Free energy of the spin-½ transverse-field Ising antiferromagnet on the rutile net with two types of bond at T = 5

The infinite rutile net has sites A to F in each cell (x,y,z). With a bare letter meaning cell 0, the bonds of type 1 are the translates of A–B(1,0,0), A–C(0,−1,0), A–D, A–D(0,0,−1), A–E, A–E(0,0,−1), B–F, B–F(0,0,−1), C–F and C–F(0,0,−1); those of type 2 are the translates of D–F(1,−1,0) and E–F. Each site has Pauli matrices X, Y, Z, and H is the sum of XᵢXⱼ over bonds of type 1, 2 XᵢXⱼ over bonds of type 2 and −2 Zᵢ over sites. Bound f = −T ln tr e^(−H/T) per site.

Bounds are rounded outwards (lower ones down, upper ones up). Gaps and their scale Δ come from the printed numbers, and Δ is rounded up.

Cover the lattice with copies of a tile of N sites. The product of their Gibbs states gives Nf ≤ −T ln tr e^(−H_tile/T) + ⟨cut bonds⟩ (Gibbs–Bogoliubov). For a lower bound, put bonds related by H's symmetries in one class, and divide each coupling in the tile by the share of its class that the tiles keep. H is then the mean of that tiling's symmetric images, and as f is concave in H, Nf is at least the scaled tile's free energy.

The tile 1 = A, 2 = C, 3 = E, 4 = F, 5 = B(1,0,0), 6 = D(−1,1,0) has the trace e^(2.68) + e^(2.39) + e^(2.03) + e^(1.81) + e^(1.74) + … ≈ 124.22, and the cut bonds average zero, so f ≤ −4.0183. Scaling 1–3, 2–4 by 4 and 1–5 by 2 makes the trace e^(3.49) + e^(3.41) + e^(2.79) + e^(2.71) + e^(2.39) + … ≈ 215.41, so f ≥ −4.4772.

Now order the sites by z, then y, then x, then letter. Give each a shield, a few earlier sites, and let h be its bonds to earlier sites plus its field. By strong subadditivity, f is at least the mean over sites of ⟨h⟩ − T[S(site and shield) − S(shield)]. Each term alone is at least −T ln λmax(R), where R is e^(−h/T) traced over the site.
A has the earlier neighbours C(0,−1,0), E(0,0,−1), D(0,0,−1), and R has eigenvalues 2.203 (×6), 2.543 (×2). Its shield then grows by F(1,−1,0).
B has the earlier neighbours A(−1,0,0), F(0,0,−1), and R has eigenvalues 2.162 (×2), 2.329 (×2). Its shield then grows by A, C(−1,0,0).
C has the earlier neighbour F(0,0,−1), and R = 2.203. Its shield then grows by B, D(0,1,−1), E(0,1,−1).
D has the earlier neighbours A, F(1,−1,0), and R has eigenvalues 2.203 (×2), 2.543 (×2). Its shield then grows by F(0,−1,0), C.
E has the earlier neighbour A, and R = 2.203. Its shield then grows by C, B, D.
F has the earlier neighbours E, C, B, and R has eigenvalues 2.162 (×2), 2.329 (×4), 2.855 (×2). Its shield then grows by C(−1,0,0).
So −(5/6) ln(2.543 × 2.329 × 2.203 × 2.543 × 2.203 × 2.855) gives f ≥ −4.46. The Markov entropy decomposition instead minimizes that mean over density matrices that agree wherever their images under H's symmetries overlap, with shields grown to k sites. Its gap to the best tiling's f ≤ −4.0183 is given relative to Δ = 0.700, the most that the best lower bound lets f lie below −T ln 2.
k | unknown averages | f ≥ | gap/Δ | time
1 | 112 | −4.3200 | 43% | 0.3 s
2 | 122 | −4.2682 | 36% | 0.3 s
3 | 280 | −4.2146 | 28% | 0.5 s
4 | 1251 | −4.1648 | 21% | 4 s

These are some uncertified averages in the density matrices that attain those bounds.
average | k = 1 | k = 2 | k = 4
⟨XX⟩ on A, B(1,0,0) | −0.386 | −0.351 | −0.250
⟨XX⟩ on A, D | −0.387 | −0.379 | −0.247
⟨XX⟩ on B, F | −0.389 | −0.307 | −0.240
⟨XX⟩ on D, F(1,−1,0) | −0.404 | −0.414 | −0.379
⟨Z⟩ on A | 0.317 | 0.314 | 0.342
⟨Z⟩ on B | 0.343 | 0.353 | 0.362
⟨Z⟩ on D | 0.327 | 0.332 | 0.348
⟨Z⟩ on F | 0.294 | 0.308 | 0.321
⟨XX⟩ on C(0,−1,0), E(0,0,−1) | 0.887 | 0.839 | 0.127

With translations as the only lattice symmetry, k = 2 gives −4.3345. For comparison, the high-temperature series −T ln 2 − (7/2)T⁻¹ + (67/12)T⁻³ is no bound. It is set beside the bounds on f here.
T | k = 2 ≥ | tiles ≤ | series
20 | −14.072 | −14.008 | −14.037
10 | −7.349 | −7.218 | −7.276
5 | −4.269 | −4.018 | −4.121
5/2 | −3.116 | −2.706 | −2.776
5/4 | −2.850 | −2.319 | −0.808